A particle in a polyiamond of 31 triangles

·· ·· ▲A ▼B ▲C ▼D ·· ·· ·· ··
▼E ▲F ▼G ▲H ▼I ▲J ▼K ·· ·· ··
▲L ▼M ▲N ▼O ▲P ▼Q ▲R ▼S ▲T ▼U
▼V ▲W ▼X ▲Y ▼Z ▲a ▼b ▲c ▼d ··
·· ·· ·· ·· ·· ▼e ·· ·· ·· ··

These equilateral triangles of side 1 are joined along their common edges. Bound the lowest eigenvalue λ₁ of the continuum −∇² with hard walls. Where is the particle?

Bounds are rounded outwards (lower ones down, upper ones up), and the tabulated levels μ are rounded down. Gaps come from the printed bounds.

The area is 31√3/4, so Faber–Krahn gives λ₁ ≥ 1.353. Along the three lattice directions, chord lengths ℓ are at most (5, 4, 4) in O; (4, 4, 4) in G, H and I; (5, 4, 3) in M, N, P, Q, R, X, Z, a and b. Each chord costs at least π²/ℓ², |∇ψ|² is 2/3 of the three squared derivatives' sum, and no triangle, listed or not, has a smaller Σ1/ℓ² than the first, so λ₁ ≥ (2π²/3)(1/25 + 1/16 + 1/16) ≥ 1.085.

Crouzeix–Raviart functions are linear on each triangle and match only at edge midpoints. Their lowest level μ obeys μu = 16u − 4s, where s sums u over the other edges of an edge's two triangles. By Collatz–Wielandt, the largest s/u for any positive u on the 37 inner edges bounds μ from below:

edge | u | s | s/u ≤
AB | 18 | 38 + 25 = 63 | 3.500
AG | 38 | 18 + 50 + 68 = 136 | 3.579
BC | 25 | 18 + 21 + 50 = 89 | 3.560
CD | 21 | 25 + 50 = 75 | 3.572
CI | 50 | 25 + 21 + 73 + 62 = 181 | 3.620
EF | 27 | 50 + 48 = 98 | 3.630
FG | 50 | 38 + 27 + 48 + 68 = 181 | 3.620
FM | 48 | 27 + 50 + 34 + 61 = 172 | 3.584
GH | 68 | 38 + 50 + 73 + 85 = 246 | 3.618
HI | 73 | 50 + 68 + 85 + 62 = 265 | 3.631
HO | 85 | 68 + 73 + 80 + 87 = 308 | 3.624
IJ | 62 | 50 + 73 + 36 + 66 = 225 | 3.630
JK | 36 | 62 + 66 = 128 | 3.556
JQ | 66 | 62 + 36 + 79 + 62 = 239 | 3.622
LM | 34 | 48 + 13 + 61 = 122 | 3.589
LV | 13 | 34 + 12 = 46 | 3.539
MN | 61 | 48 + 34 + 80 + 57 = 219 | 3.591
NO | 80 | 85 + 61 + 57 + 87 = 290 | 3.625
NX | 57 | 61 + 80 + 29 + 36 = 206 | 3.615
OP | 87 | 85 + 80 + 79 + 72 = 316 | 3.633
PQ | 79 | 66 + 87 + 72 + 62 = 287 | 3.633
PZ | 72 | 87 + 79 + 44 + 51 = 261 | 3.625
QR | 62 | 66 + 79 + 34 + 46 = 225 | 3.630
RS | 34 | 62 + 46 + 14 = 122 | 3.589
Rb | 46 | 62 + 34 + 42 + 27 = 165 | 3.587
ST | 14 | 34 + 7 + 9 = 50 | 3.572
TU | 7 | 14 + 9 = 23 | 3.286
Td | 9 | 14 + 7 + 10 = 31 | 3.445
VW | 12 | 13 + 29 = 42 | 3.500
WX | 29 | 57 + 12 + 36 = 105 | 3.621
XY | 36 | 57 + 29 + 44 = 130 | 3.612
YZ | 44 | 72 + 36 + 51 = 159 | 3.614
Za | 51 | 72 + 44 + 42 + 26 = 184 | 3.608
ab | 42 | 46 + 51 + 26 + 27 = 150 | 3.572
ae | 26 | 51 + 42 = 93 | 3.577
bc | 27 | 46 + 42 + 10 = 98 | 3.630
cd | 10 | 9 + 27 = 36 | 3.600

So μ ≥ 16 − 4×287/79 = 116/79, from PQ. Liu's bound 1/λ₁ ≤ 1/μ + (0.1893h)² allows for what such functions miss on triangles of side h. With h = 1 it gives λ₁ ≥ 1.394. From above, take a continuous piecewise linear ψ with these values on the lattice with h = 1/2, where dots lie on the wall:

             ·   ·   ·   ·   ·
           ·   4   5   2   ·
 ·   ·   ·   8  11   8   ·   ·   ·
   ·   4  10  15  16  11   4   ·
     ·  10  17  20  18  11   ·   ·   ·   ·   ·
   ·   7  15  19  20  16  10   5   2   1   ·
 ·   4  10  14  17  16  13   8   4   2   ·
   ·   4   7   9  10   9   7   4   2   ·
     ·   ·   ·   ·   ·   3   ·   ·   ·
                       ·   ·
                         ·

With Σψ² = 5198 and Σψψ′ = 13744 over neighbouring pairs, λ₁ ≤ 32(15594 − 13744)/(15594 + 13744) ≤ 2.018. On finer meshes, the same two methods give:

h | edges | μ | lower | upper | gap/upper | time
1/2 | 167 | 1.730 | 1.703 | 2.007 | 15% | 9 ms
1/4 | 706 | 1.802 | 1.794 | 1.903 | 5.7% | 20 ms
1/8 | 2900 | 1.829 | 1.827 | 1.868 | 2.2% | 50 ms
1/16 | 11752 | 1.840 | 1.839 | 1.856 | 0.92% | 0.5 s (also bounding λ₂ to λ₅)

Given λ₂ ≥ 3.84 from the last mesh, Lehmann–Goerisch with 2709 quartic functions narrows this to 1.847606 ≤ λ₁ ≤ 1.847671.

From the largest down, the probabilities in the best trial state, and in brackets those of the Crouzeix–Raviart eigenvector at h = 1 (both uncertified), are O 14.3% (12.2%), P 11.9% (11.0%), H 11.0% (9.9%), N 9.5% (7.5%), Q 7.0% (8.3%), I 5.9% (6.7%), Z 5.6% (5.5%), G 5.0% (4.8%), M 4.4% (3.9%), X 4.0% (3.0%), J 3.9% (5.4%), F 2.8% (3.0%) and the other 19 together 14.7% (18.8%).